Ising model on the bcc lattice, with J₁, J₂, J₃, J₆ and h

The infinite bcc lattice consists of the integer points (x, y, z) with all three coordinates even or all odd, with metric R² = x² + y² + z². Each site has a spin σ = ±1, and H = Σ J σᵢσⱼ − Σ h σᵢ, counting each pair once, with couplings labelled by symmetry class.

class | R² | example | pairs per site
1 | 3 | (0,0,0) to (1,1,1) | 4
2 | 4 | (0,0,0) to (2,0,0) | 3
3 | 8 | (0,0,0) to (2,2,0) | 6
6 | 16 | (0,0,0) to (4,0,0) | 3

Bound the ground-state energy per site, E₀, for (J₁, J₂, J₃, J₆, h) = (10, 3, 1, 2, 29), (20, 10, −7, 9, 228), (5, 5, −1, 1, 10), (5, 2, 1, −1, 19) and (6, 5, 4, 2, 96).

With spatial averages M = ⟨σ⟩ and C = ⟨σᵢσⱼ⟩, the energy per site is E = 4J₁C₁ + 3J₂C₂ + 6J₃C₃ + 3J₆C₆ − hM. An inequality that holds in every state of a small cluster can be averaged over all the cluster's symmetry images. That makes it a linear constraint on these moments in any configuration, periodic or not. Below, a, b, c, … are the values on a cluster's sites, in order, and brackets give the classes of their pairs. Each step adds a constraint that the last optimum violates, and minimizes E again. The steps were picked from a wider search, with the final certificate known.

For (10, 3, 1, 2, 29), E = −29M + 40C₁ + 9C₂ + 6C₃ + 6C₆. Term by term, E ≥ −90 at the moments (M, C₁, C₂, C₃, C₆) = (1, −1, −1, −1, −1).
On the pair a (0,0,0), b (1,1,1) [in class 1], L₁ = ⟨(1−a)(1−b)⟩ = 1 − 2M + C₁ ≥ 0. It was −2 at the last optimum; now linear programming gives E ≥ −61 at (0, −1, −1, −1, −1).
On the triangle a (0,0,0), b (2,0,0), c (1,1,1) [ac, bc in class 1; ab in 2], ⟨(a+b+c)²⟩ = 3 + 4C₁ + 2C₂ ≥ 1, as the sum is odd, so L₂ = 1 + 2C₁ + C₂ ≥ 0. It was −2; now E ≥ −43 at (0, −1, 1, −1, −1).
On (0,0,0), (2,2,0), (1,1,1) [ac, bc in 1; ab in 3], (a+b+c)² ≥ 1 gives L₃ = 1 + 2C₁ + C₃ ≥ 0. It was −2; now E ≥ −71/2 at (1/2, 0, −1, −1, −1).
On (0,0,0), (4,0,0) [in class 6], L₄ = ⟨(1−a)(1−b)⟩ = 1 − 2M + C₆ ≥ 0. It was −1; now E ≥ −31 at (0, −1, 1, 1, −1).
On (−2,0,0), (0,0,0), (2,0,0) [ab, bc in 2; ac in 6], (a−b+c)² ≥ 1 gives L₅ = 1 − 2C₂ + C₆ ≥ 0. It was −2; now E ≥ −152/5 at (1/5, −3/5, 1/5, 1/5, −3/5).
On the rhombus a (1,−1,−1), b (0,0,0), c (2,0,0), d (1,1,1) [ab, ac, bd, cd in 1; bc in 2; ad in 3], ⟨(a+b+c+d−1)²⟩ = 5 − 8M + 8C₁ + 2C₂ + 2C₃ ≥ 1, so L₆ = 2 − 4M + 4C₁ + C₂ + C₃ ≥ 0. It was −4/5; now E ≥ −26 at (0, −1/2, 0, 0, −1).
On the octahedron a (1,1,−1), b (0,0,0), c (2,0,0), d (0,2,0), e (2,2,0), f (1,1,1) [ab, ac, ad, ae, bf, cf, df, ef in 1; af, bc, bd, ce, de in 2; be, cd in 3], ⟨(2a+b+c+d+e+2f−1)²⟩ = 13 − 16M + 32C₁ + 16C₂ + 4C₃ ≥ 1, so L₇ = 3 − 4M + 8C₁ + 4C₂ + C₃ ≥ 0. It was −1; now E ≥ −248/11 at (3/11, −5/11, 3/11, 7/11, −5/11).
On (−2,0,0), (2,0,0), (0,2,0) [ac, bc in 3; ab in 6], (a+b−c)² ≥ 1 gives L₈ = 1 − 2C₃ + C₆ ≥ 0. It was −8/11; now E ≥ −112/5 at (1/5, −2/5, 1/5, 1/5, −3/5).
The certificate is E + 112/5 = (17/10)L₄ + (41/10)L₅ + (14/5)L₆ + (18/5)L₇ + (1/5)L₈, in which no term is negative. From above, a search of periodic cells suggests σ = −1 only where x + y + z ≡ 0, 2 mod 5 (5-site cell). Per cell 14 of 20, 6 of 15, 12 of 30 and 12 of 15 pairs are antiparallel, which matches the optimum, so E₀ = −112/5.
Relative to the ordering energy (a uniformly random configuration’s energy minus this one’s), 112/5, the gap went 302%, 172%, 92%, 58%, 38%, 36%, 16%, 0.65%, 0, and dropping one constraint reopens it to 3.8% (L₄), 11% (L₅), 7.1% (L₆), 16% (L₇) or 0.65% (L₈). The simpler choice of σ = −1 only where x ≡ 0 mod 2 (2-site cell, B2 order) has moments (0, −1, 1, 1, 1), so the certificate's nonzero term is L₄ = 2, and it lies (17/10)·2 = 17/5 above the lower bound.

For (20, 10, −7, 9, 228), E = −228M + 80C₁ + 30C₂ − 42C₃ + 27C₆. With L₁ to L₈, E ≥ −193 at (1, 1, −1, 1, 1).
On (0,0,0), (2,0,0) [in class 2], L₉ = ⟨(1−a)(1−b)⟩ = 1 − 2M + C₂ ≥ 0. It was −2; now E ≥ −947/7 at (3/7, −1/7, −1/7, 3/7, −1/7).
On the tetrahedron a (0,0,0), b (2,0,0), c (1,−1,1), d (1,1,1) [ac, ad, bc, bd in 1; ab, cd in 2], ⟨(a+b+c+d−1)²⟩ = 5 − 8M + 8C₁ + 4C₂ ≥ 1, so L₁₀ = 1 − 2M + 2C₁ + C₂ ≥ 0. It was −2/7; now E ≥ −135 at (1/2, 0, 0, 1/2, 0).
On a (1,1,−1), b (0,0,0), c (2,0,0), d (0,2,0), e (1,1,1) [ab, ac, ad, be, ce, de in 1; ae, bc, bd in 2; cd in 3], ⟨(a+b+c+d+e−2)²⟩ = 9 − 20M + 12C₁ + 6C₂ + 2C₃ ≥ 1, so L₁₁ = 4 − 10M + 6C₁ + 3C₂ + C₃ ≥ 0. It was −1/2; now E ≥ −1213/9 at (5/9, 1/9, 1/9, 5/9, 1/9).
On the sites of L₇, ⟨(a+b+c+d+e+f−3)²⟩ = 15 − 36M + 16C₁ + 10C₂ + 4C₃ ≥ 1, so L₁₂ = 7 − 18M + 8C₁ + 5C₂ + 2C₃ ≥ 0. It was −4/9; now E ≥ −673/5 at (3/5, 1/5, 1/5, 3/5, 1/5).
The certificate is E + 673/5 = (384/5)L₁ + (28/5)L₄ + (107/5)L₈ + 28L₉ + (2/5)L₁₂. Take σ = −1 only where x + y + z ≡ 0 mod 5 (5-site cell). Per cell 8 of 20, 6 of 15, 6 of 30 and 6 of 15 pairs are antiparallel, which matches the optimum, so E₀ = −673/5.
Relative to the ordering energy, 673/5, the gap went 43%, 0.51%, 0.30%, 0.13%, 0, and dropping one constraint reopens it to 29% (L₁), 2.8% (L₄), 16% (L₈), 17% (L₉) or 0.13% (L₁₂). For general couplings the multipliers are (4h − 12J₁ − 24J₂ − 24J₃ − 24J₆)/5 on L₁, (24J₃ + 24J₆ + h − 8J₁ − 6J₂)/10 on L₄, (8J₁ + 6J₂ − 24J₃ + 6J₆ − h)/10 on L₈, (h − 8J₁ − 6J₃ − 6J₆)/2 on L₉ and (8J₁ + 6J₂ + 6J₃ + 6J₆ − h)/10 on L₁₂. Varying h alone, the proof holds for 172 ≤ h ≤ 232. Below 172 the structure is beaten by σ = −1 only where x + y + z ≡ 0 mod 4 (4-site cell, D0₃ order), with moments (1/2, 0, 0, 1, 1). Above 232 it is beaten by σ = +1 everywhere, with moments (1, 1, 1, 1, 1).

For (5, 5, −1, 1, 10), E = −10M + 20C₁ + 15C₂ − 6C₃ + 3C₆. With L₁ to L₁₂, E ≥ −18 at (0, 0, −1, 1, 1).
The certificate is E + 18 = 5L₂ + 3L₈ + 5L₁₀ + 5(1 + C₂). Take σ = −1 only where x + y + z ≡ 0, 1 mod 4 (4-site cell, B32 order). Per cell 8 of 16, 12 of 12, 0 of 24 and 0 of 12 pairs are antiparallel, which matches the optimum, so E₀ = −18.
Relative to the ordering energy, 18, dropping one constraint reopens the gap to 33% (L₈). Dropping just L₂ or L₁₀ costs nothing. For general couplings the multipliers are (4J₁ − h)/2 on L₂, 3J₆ on L₈, h/2 on L₁₀, 3J₂ − 2J₁ on (1 + C₂) and −6J₃ − 6J₆ on (1 − C₃). Varying h alone, the proof holds for 0 ≤ h ≤ 20.

For (5, 2, 1, −1, 19), E = −19M + 20C₁ + 6C₂ + 6C₃ − 3C₆. With L₁ to L₁₂, E ≥ −227/16 at (3/16, 1/32, −3/8, −1, 1).
On (0,0,0), (2,2,0) [in class 3], L₁₃ = ⟨(1−a)(1−b)⟩ = 1 − 2M + C₃ ≥ 0. It was −3/8; now E ≥ −96/7 at (1/7, −1/7, −1/7, −5/7, 1).
On a (1,1,−1), b (−2,0,0), c (0,0,0), d (2,0,0), e (0,2,0), f (−1,1,1), g (1,1,1) [ac, ad, ae, bf, cf, cg, dg, ef, eg in 1; ag, bc, cd, ce, fg in 2; af, be, de in 3; ab, bg, df in a further class 4, with R² = 11; bd in 6], ⟨(a−b+c+2d+e+f+g−1)²⟩ = 11 − 12M + 18C₁ + 8C₂ + 4C₃ − 4C₆ ≥ 1, so L₁₄ = 5 − 6M + 9C₁ + 4C₂ + 2C₃ − 2C₆ ≥ 0. It was −8/7; now E ≥ −168/13 at (3/13, −3/13, 5/13, −7/13, 1).
On a (1,−1,−1), b (−2,0,0), c (2,0,0), d (0,2,0), e (1,1,1), f (0,0,2) [ac, ce, de, ef in 1; ae, bd, bf, cd, cf, df in 3; ab, ad, af, be in 4; bc in 6], ⟨(a−b+c+d+e+f−1)²⟩ = 7 − 8M + 8C₁ + 4C₃ − 2C₆ ≥ 1, so L₁₅ = 3 − 4M + 4C₁ + 2C₃ − C₆ ≥ 0. It was −12/13; now E ≥ −134/11 at (3/11, −1/11, −1/11, −5/11, 7/11).
On a (−2,0,0), b (0,0,0), c (2,0,0), d (0,2,0), e (−1,−1,1), f (1,−1,1), g (−1,1,1), k (1,1,1), l (0,0,2), add these lines, whose means follow the arrows:
  −2(a + c + e + f) − 4(b + d + g + k + l) → −28M
  2(ae + ag + bg + bk + cf + ck + dg + dk + gl + kl) + be + bf + el + fl → 24C₁
  2(bd + bl + gk) + ab + bc + eg + fk → 10C₂
  2dl + ad + al + cd + cl + ek + fg → 8C₃
  −4ac → −4C₆
  de + df − (af + ce) → 0, in class 4
Over 2⁹ states the least sum is −14, so L₁₆ = 7 − 14M + 12C₁ + 5C₂ + 4C₃ − 2C₆ ≥ 0. It was −16/11; now E ≥ −47/4 at (1/4, −1/2, 1/2, 1/2, 1).
The certificate is E + 47/4 = (7/6)L₆ + (5/8)L₁₀ + (7/12)L₁₄ + (13/12)L₁₅ + (3/8)L₁₆. Take σ = −1 only at (0,0,0), (2,0,0), (0,2,0), with periods (2,2,2), (2,−2,2), (−2,2,2) (8-site cell). Per cell 24 of 32, 6 of 24, 12 of 48 and 0 of 24 pairs are antiparallel, which matches the optimum, so E₀ = −47/4.
Relative to the ordering energy, 47/4, the gap went 21%, 17%, 10%, 3.7%, 0, and dropping one constraint reopens it to 1.5% (L₆), 2.1% (L₁₄), 3.7% (L₁₅) or 3.7% (L₁₆). Dropping just L₁₀ costs nothing. As M = 1/4 + (1/2)L₆ − (7/8)L₁₀ + (1/4)L₁₄ − (1/4)L₁₅ − (1/8)L₁₆, any configuration within ε of E₀ has 1/4 − (7/5)ε ≤ M ≤ 1/4 + (3/7)ε.

For (6, 5, 4, 2, 96), E = −96M + 24C₁ + 15C₂ + 24C₃ + 6C₆. With L₁ to L₁₆, E ≥ −219/5 at (1/5, 1/10, −3/5, −3/5, −3/5).
On the regular octahedron a (0,0,−2), b (0,−2,0), c (−2,0,0), d (2,0,0), e (0,2,0), f (0,0,2) [ab, ac, ad, ae, bc, bd, bf, ce, cf, de, df, ef in 3; af, be, cd in 6], ⟨(a+b+c+d+e+f−3)²⟩ = 15 − 36M + 24C₃ + 6C₆ ≥ 1, so L₁₇ = 7 − 18M + 12C₃ + 3C₆ ≥ 0. It was −28/5; now E ≥ −41 at (2/3, 1/3, 1/3, 1/3, 1/3).
On the centred octahedron a (0,0,−2), b (0,−2,0), c (−2,0,0), d (0,0,0), e (2,0,0), f (0,2,0), g (0,0,2) [ad, bd, cd, de, df, dg in 2; ab, ac, ae, af, bc, be, bg, cf, cg, ef, eg, fg in 3; ag, bf, ce in 6], ⟨(a+b+c+d+e+f+g−4)²⟩ = 23 − 56M + 12C₂ + 24C₃ + 6C₆ ≥ 1, so L₁₈ = 11 − 28M + 6C₂ + 12C₃ + 3C₆ ≥ 0. It was −2/3; now E ≥ −201/5 at (3/5, 1/5, 1/3, 4/15, 1/5).
On a (1,1,−1), b (0,0,0), c (2,0,0), d (0,2,0), e (2,2,0), f (1,−1,1), g (−1,1,1), k (1,1,1), l (3,1,1), m (1,3,1), o (0,0,2), p (2,0,2), r (0,2,2), s (1,1,3), add:
  −5(b + k) − 6(a + f + g + l + m + s) − 7(c + d + e + o + p + r) → −88M
  ac + ad + ae + bk + cf + ck + cl + dg + dk + dm + ek + el + em + fo + fp + go + gr + ko + kp + kr + lp + mr + os + ps + rs → 25C₁
  bc + bd + bo + ce + cp + de + dr + op + or → 9C₂
  af + ag + al + am + be + bp + br + cd + co + do + ep + er + fg + fl + fs + gm + gs + lm + ls + ms + pr → 21C₃
  as + fm + gl → 3C₆
Over 2¹⁴ states the least sum is −38, so L₁₉ = 38 − 88M + 25C₁ + 9C₂ + 21C₃ + 3C₆ ≥ 0. It was −3/5; now E ≥ −21093/529 at (303/529, 4/23, 457/1587, 380/1587, 77/529).
On a (1,1,−1), b (0,0,0), c (2,0,0), d (0,2,0), e (2,2,0), f (1,−1,1), g (−1,1,1), k (1,1,1), l (3,1,1), m (1,3,1), o (0,0,2), p (2,0,2), r (0,2,2), s (2,2,2), t (1,1,3), add:
  −7(a + b + c + d + e + f + g + l + m + o + p + r + s + t) − 14k → −112M
  2(bk + ck + dk + ek + ko + kp + kr + ks) + ab + ac + ad + ae + bf + bg + cf + cl + dg + dm + el + em + fo + fp + go + gr + lp + ls + mr + ms + ot + pt + rt + st → 40C₁
  ak + bc + bd + bo + ce + cp + de + dr + es + fk + gk + kl + km + kt + op + or + ps + rs → 18C₂
  af + ag + al + am + be + bp + br + cd + co + cs + do + ds + ep + er + fg + fl + ft + gm + gt + lm + lt + mt + os + pr → 24C₃
Over 2¹⁵ states the least sum is −46, so L₂₀ = 23 − 56M + 20C₁ + 9C₂ + 12C₃ ≥ 0. It was −70/529; now E ≥ −1549/39 at (23/39, 8/39, 37/117, 10/39, 7/39).
The certificate is E + 1549/39 = (232/65)L₄ + (16/195)L₁₇ + (46/65)L₁₈ + (4/195)L₁₉ + (229/195)L₂₀. Take σ = −1 only at (0,0,0), (−1,3,1), (1,3,1), (0,0,2), with periods (1,1,3), (3,1,−3), (4,−4,0) (18-site cell). Per cell 30 of 72, 20 of 54, 42 of 108 and 24 of 54 pairs are antiparallel, and the moments are (5/9, 1/6, 7/27, 2/9, 1/9), so −1549/39 ≤ E₀ ≤ −355/9. The gap, (4/195)·(11/18) + (229/195)·(2/9) = 32/117, comes from L₁₉ = 11/18 and L₂₀ = 2/9. The search did not close it.
Relative to the ordering energy, 355/9, the gap went 11%, 3.9%, 1.9%, 1.1%, 0.69%, and dropping one constraint widens it to 2.8% (L₄), 1.2% (L₁₇), 2.1% (L₁₈), 0.72% (L₁₉) or 1.1% (L₂₀). The simpler choice of σ = −1 only where 4x + y + 2z ≡ 0, 2 mod 11 (11-site cell) has moments (7/11, 3/11, 13/33, 1/3, 3/11), so the certificate's nonzero terms are L₁₇ = 4/11, L₁₈ = 4/11, L₁₉ = 2/11 and L₂₀ = 4/11, and it lies (16/195)·(4/11) + (46/65)·(4/11) + (4/195)·(2/11) + (229/195)·(4/11) = 28/39 above the lower bound.

The searches whose results were kept took 3 s.